Magnetization steps of spins 1/2 on a polyhedron of 9 quadrilaterals and 4 pentagons

All 17 sites have spin s = 1/2. H = Σ J Sᵢ·Sⱼ over 28 bonds:
J = 1 on the path 1–2–…–17, 1–4, 1–12, 2–14, 3–6, 4–11, 5–8, 5–10, 7–14, 9–15, 10–16, 11–17, 13–17
Bound the lowest energy E(S) of each total spin. With M the total Sᶻ, which M are provably the ground state's in H − hM?

Bounds on E(S) are rounded outwards (lower ones down, upper ones up), and the largest ε is rounded up. Gaps, steps and percentages come from the printed numbers.

The polarized state has E(17/2) = 28×0.25 = 7. A magnon Σ uᵢS⁻ᵢ lowers this by ε if εuᵢ = Σⱼ J sⱼ(uᵢ − uⱼ). Here Σⱼ J sⱼ is 1.5 on {1,2,3,6,7,8,9,12,13,15,16,17} and 2 on {4,5,10,11,14}, which leads to ε(ε − 1)(ε − 3/2)²(ε − 2)(ε³ − 5ε² + 7ε − 9/4)²(ε³ − (11/2)ε² + 9ε − 17/4)(ε³ − (13/2)ε² + (25/2)ε − 27/4) = 0. The largest ε is the top root of ε³ − (13/2)ε² + (25/2)ε − 27/4, just under 3.4279. Magnons are bosons whose hard cores and SᶻSᶻ repulsion (J > 0) only raise the energy, so E(17/2 − k) ≥ 7 − 3.4279k, and ε is the saturation field.

For S = 5/2, split H − 2M into solvable pieces, whose minima add up to a lower bound. S(A) sums the spins on the sites A, and a ⊗ b → c gives the sizes of two spins and of their sum. M′ is a piece's own M:
  0.5 S₁·S₂ − 0.5M′ is least at 1/2 ⊗ 1/2 → 0: 0.5×(−0.75) − 0.5×0 = −0.375; likewise S₂·S₃, S₆·S₇, S₇·S₈, S₉·S₁₅, S₁₂·S₁₃, S₁₃·S₁₇ and S₁₅·S₁₆
  0.5 S₁·S₁₂ − 0.5M′ is least at 1/2 ⊗ 1/2 → 0: 0.5×(−0.75) − 0.5×0 = −0.375; likewise S₃·S₆, S₈·S₉ and S₁₆·S₁₇
  0.5 S₂·S₁₄ − 0.5M′ is least at 1/2 ⊗ 1/2 → 0: 0.5×(−0.75) − 0.5×0 = −0.375; likewise S₇·S₁₄, S₁₃·S₁₄ and S₁₄·S₁₅
  0.5 S₁₄·S(2,7,13,15) is least at 1/2 ⊗ 2 → 3/2: 0.5×(−1.5) = −0.75
  0.5 S(1,3)·S(2,4) − 0.5M′ is least at 1 ⊗ 1 → 0: 0.5×(−2) − 0.5×0 = −1; likewise S(5,7)·S(6,8), S(9,16)·S(10,15) and S(11,13)·S(12,17)
  0.5 S(1,11)·S(4,12) − 0.5M′ is least at 1 ⊗ 1 → 0: 0.5×(−2) − 0.5×0 = −1; likewise S(3,5)·S(4,6), S(5,9)·S(8,10) and S(10,17)·S(11,16)
  0.5 S(4,10)·S(5,11) − 0.5M′ is least at 1 ⊗ 1 → 0: 0.5×(−2) − 0.5×0 = −1
Bonds in several pieces get their full J: 2×0.5 = 1 on 1–2, 1–4, 1–12, 2–14, 4–5 (and bonds equivalent by symmetry). The pieces' fields total 4×0.5 = 2 on every site. The sum is −8×0.375 − 4×0.375 − 4×0.375 − 0.75 − 4×1 − 4×1 − 1 = −15.75, so at M = S, E(S) ≥ −15.75 + 2S.

A moment bound minimizes ⟨H⟩ requiring only ⟨O†O⟩ ≥ 0 for spin polynomials O of a given degree, and that S² acts as S(S+1) in the moments used. From degree 2 it also uses two facts about a sector's lowest state: ⟨[H, Sᵢ·Sⱼ×Sₖ]⟩ = 0, and ⟨[O, [H, O]]⟩ ≥ 0 for O = Σ c Sᵢ·Sⱼ. At S = 5/2 the sizes are 24 (<0.1 s) and 979 (3 s) moments. Certified bounds on E(S), with the pieces retuned for each S:
S | multiplets | magnons ≥ | pieces ≥ | degree 1 ≥ | degree 2 ≥ | trial ≤
15/2 | 16 | 3.572 | 3.500 | −7.529 | 3.572 | 3.573
13/2 | 119 | 0.144 | 0.000 | −10.233 | 0.484 | 0.652
11/2 | 544 | −3.284 | −3.334 | −12.568 | −2.326 | −2.015
9/2 | 1700 | −6.712 | −6.417 | −14.540 | −4.729 | −4.287
7/2 | 3808 | −10.140 | −8.750 | −16.150 | −6.683 | −6.187
5/2 | 6188 | −13.568 | −10.750 | −17.401 | −8.189 | −7.737
3/2 | 7072 | −16.996 | −11.250 | −18.293 | −9.237 | −8.848
1/2 | 4862 | −20.424 | −11.250 | −18.818 | −9.796 | −9.568

Relative to the spectrum's width, about 7 + 9.568 = 16.568, the worst gaps to the trial energies are 66% for magnons (at S = 1/2), 18% for pieces (at S = 5/2), 67% for degree 1 (at S = 15/2) and 3.0% for degree 2 (at S = 7/2).

M = S is lowest wherever its trial energy − hS is below the lower bound − hS′ of every other spin S′. That proves these steps below saturation:
  M = 1/2 between h = 0 and −9.237 + 9.568 = 0.331
  M = 15/2 between h = 3.573 − 0.484 = 3.089 and 7 − 3.573 = 3.427
The widest of these, at 15/17 of the full M, spans 9.9% of the saturation field. The table leaves M = 3/2, 5/2, 7/2, 9/2, 11/2 and 13/2 undecided.